Quantum Max Cut on a wheel of 12 with spokes to alternate sites, with weights

On 13 qubits, hᵢⱼ = (1 − SWAPᵢⱼ)/2 projects on a singlet. Bound the top eigenvalue λ of Σ w hᵢⱼ over the 18 edges:
w = 2 on 1–2, 1–12, 2–3, 3–4, 4–5, 5–6, 6–7, 7–8, 8–9, 9–10, 10–11, 11–12
w = 1 on 1–13, 3–13, 5–13, 7–13, 9–13, 11–13

Bounds are rounded outwards (lower ones down, upper ones up). Percentages come from the printed bounds, and the share of λ that the matching achieves is rounded down.

Any state's score bounds λ from below. A maximum cut, {1,3,5,7,9,11} | {2,4,6,8,10,12,13}, takes every edge, and scores 30/2 as a product state. Singlets on the matching 1–12, 2–3, 4–5, 6–7, 8–9, 10–11 leave 1/4 on the other edges, and score 12 + 18/4 = 16.5.

From above, a star of d edges has Σh ≤ (d+1)/2, so the positive parts of 2⟨h⟩ − 1 form a fractional matching. Its dual, yᵢ + yⱼ ≥ w with y = 2 on {1,3,5,7,9,11} (0 elsewhere), gives λ ≤ (30 + 12)/2 = 21.

Squares of Hermitian operators are nonnegative, and expand by h² = h and {hᵢⱼ, hᵢₖ} = (hᵢⱼ + hᵢₖ − hⱼₖ)/2. Images are under the 12 symmetries generated by (2 12)(3 11)(4 10)(5 9)(6 8) and (1 3)(4 12)(5 11)(6 10)(7 9).
  (5 − 3(h₁,₂ + h₁,₁₂) − h₁,₁₃)² = 25 − 15(h₁,₂ + h₁,₁₂) − 6h₁,₁₃ − 4.5h₂,₁₂ − 1.5(h₂,₁₃ + h₁₂,₁₃), weight 4, 6 images
  (7 − 4(h₁,₂ + h₁,₁₂) − 2h₁,₁₃)² = 49 − 28(h₁,₂ + h₁,₁₂) − 16h₁,₁₃ − 8h₂,₁₂ − 4(h₂,₁₃ + h₁₂,₁₃), weight 3, 6 images
The weighted sum is ≥ 0, with constant 6×4×25 + 6×3×49 = 1482. Dropping non-edges, each coefficient of −h should reach 72w:
  12 edges like 1–2: 4×15 + 3×28 = 144
  1–13, 3–13, 5–13, 7–13, 9–13, 11–13: 4×6 + 3×16 = 72
So λ ≤ 1482/72 < 20.5834.

Diagonalization certifies 19.5945 ≤ λ ≤ 19.5946. Measured from the lower end, the stars are 7.2% off and these squares 5.0%. At level k of a hierarchy, a semidefinite program finds the best sum of squares of degree-k polynomials in Paulis or swaps:
  Pauli level 1 (11 moments): λ ≤ 30.0001, 53% off
  swap level 1 (216 moments, 0.1 s): λ ≤ 19.9178, 1.6% off
  Pauli level 2 (216 moments, 0.2 s): λ ≤ 19.6948, 0.51% off
  swap level 1 plus products of two edges (716 moments, 1 s): λ ≤ 19.6002, 0.029% off

Uncertified ⟨h⟩ at swap level 1 (in brackets, the top eigenstate), for one edge of each symmetry class: 0.70 (0.68) on 1–2, 0.54 (0.53) on 1–13.

Total spin 13/2 scores 0. For each lower total spin S, the top eigenvalue, and its bound from swap level 1 with ⟨hS²⟩ = S(S+1)⟨h⟩ imposed:
  S = 11/2, irrep [12,1], dimension 13 − 1 = 12: x/2 ≈ 4.781, where x² − 15x + 52 = 0; bound 4.894
  S = 9/2, irrep [11,2], dimension 78 − 13 = 65: 8.992; bound 9.601
  S = 7/2, irrep [10,3], dimension 286 − 78 = 208: 12.771; bound 13.658
  S = 5/2, irrep [9,4], dimension 715 − 286 = 429: 15.940; bound 16.726
  S = 3/2, irrep [8,5], dimension 1287 − 715 = 572: 18.273; bound 18.817
  S = 1/2, irrep [7,6], dimension 1716 − 1287 = 429: 19.595; bound 19.917
Only S = 1/2 has a bound reaching λ.

By the printed squares alone, the matching achieves 16.5/20.5834 ≥ 80.1% of λ.